Gap between bands −2 and −1 in the continuum model of graphene twisted by 2°, with a sublattice mass

Write wave vectors in the basis of two unit moiré reciprocal vectors, the second 60° anticlockwise of the first, so that G has integer entries and K = (1/3, 1/3). In one valley and in meV, layer 1 has 600 σ·p + 10 σz with p = k + G + K, and layer 2 has 600 σ·p + 15 σz with p = k + G − K. Tunnelling from 2 to 1 is T = Σ (90 + 110 σ·n) exp(iq·r), over q = (−1/3, −1/3), (2/3, −1/3), (−1/3, 2/3), where n is q's direction turned anticlockwise by 90°. Number the bands in order as …, −1, 1, …, continuing from the bare cones. Bound Δ = min E₋₁(k) − max E₋₂(k).

Bounds, including those on ‖W‖ and |k| below, are rounded outwards (lower ones down, upper ones up). Percentages and bounds on Δ come from the printed numbers.

T is 90 times one sum of three phases on its diagonal, and 110 times two others off it, and the three sums' squared sizes add up to 9. So W, which is all of H but the kinetic term, has ‖W‖ ≤ 3√(90² + 110²) + 15 ≤ 442.

H has no lowest level, so a truncated matrix A gives no bound by itself. In the window |E| < 320, and for |k| ≤ 0.578, an omitted wave keeps a margin d = 600(|G ± K| − 0.578) − 442 − 320. If every d is positive, the omitted block of H − E has an inverse between ±1/d, even while W is being switched on. So by the Schur complement, with N states kept, bands −2 and −1 lie between levels N/2 − 1 and N/2 of A − R and the same levels of A + R, where R = Σ W|p⟩⟨p|W/d over the omitted states. A bound counts only if it falls inside the window. Where a coarse search puts the edges:

states | least d | E₋₂ at (1/6, 0), in A | certified | E₋₁ at Γ, in A | certified
24 | 600(√(7/3) − 0.578) − 762 ≈ −192 | −155.00 | no bound | −136.83 | no bound
48 | 600(√(13/3) − 0.578) − 762 ≈ 140 | −154.12 | [−155.2, −152.8] | −135.85 | [−137.0, −134.4]
108 | 600(√(25/3) − 0.578) − 762 ≈ 623 | −154.095 | [−154.096, −154.095] | −135.831 | [−135.832, −135.831]

In A, E₋₂ is too low with 24 or 48 states, and E₋₁ is too low with 24 or 48 states. Threefold rotations leave 1/3 of the zone, a polygon with corners Γ = (0, 0), M′ = (1/2, −1/2), M = (0, 1/2), K′ = (2/3, −1/3) and K = (1/3, 1/3).

k | bare cones | E₋₂ | E₋₁
Γ | −346, −346 | [−171.1, −171.0] | [−135.9, −135.8]
M′ | −173, −173 | [−229.2, −229.1] | [−55.2, −55.1]
K | −346, 0 | [−272.5, −272.4] | [−9.6, −9.5]
K′ | −346, 0 | [−272.6, −272.5] | [−7.0, −6.9]

A is affine in k. On a triangle, the top Ritz value of A + R in the centre's states up to band −2 is convex, and so greatest at a corner. Six triangles give E₋₂ ≤ −112.5:

corners | top Ritz value there
Γ, M, (1/6, 1/6) | −130.1, −216.5, −196.9
Γ, (1/3, −1/6), K | −120.4, −112.5, −232.9
Γ, M′, (1/3, −1/6) | −130.1, −216.6, −197.0
(1/6, 1/6), M, K | −196.9, −214.1, −257.9
(1/3, −1/6), M′, K′ | −197.0, −214.1, −258.1
(1/3, −1/6), K′, K | −160.0, −246.8, −168.8

For E₋₁, add to A − R a large multiple of the projector on the centre's states up to band −2. By its rank, the least eigenvalue is still at most the level that bounds E₋₁. That is concave, and so least at a corner. Six triangles give E₋₁ ≥ −161.5:

corners | least eigenvalue there
Γ, M, (1/6, 1/6) | −159.1, −69.6, −69.7
Γ, (1/3, −1/6), K | −161.5, −142.4, −67.0
Γ, M′, (1/3, −1/6) | −159.1, −69.6, −69.5
(1/6, 1/6), M, K | −70.0, −71.3, −24.1
(1/3, −1/6), M′, K′ | −69.8, −71.3, −21.6
(1/3, −1/6), K′, K | −89.1, −43.6, −123.1

Conversely, E₋₂ ≥ −154.080 at (11/64, 0), found by the bisection below, and E₋₁ ≤ −135.831 at Γ, so Δ ≤ 18.249. The slack is the distance to that, as a share of its size. Now bisect the worst cell repeatedly, each half keeping its parent's bound if that is better.

triangles | max E₋₂ ≤ | min E₋₁ ≥ | Δ ≥ | slack | time
6 + 6 | −112.5 | −161.5 | −49.0 | 369% | 0.3 s
24 + 24 | −150.8 | −141.9 | 8.9 | 51% | 1.1 s
100 + 100 | −154.042 | −135.832 | 18.210 | 0.21% | 4.3 s

So 18.210 ≤ Δ ≤ 18.249 meV. Discarding the cells whose bounds rule them out puts the maximum within 0.087 of (11/64, 0) and the minimum within 0.0023 of Γ, up to symmetry, so the gap is indirect.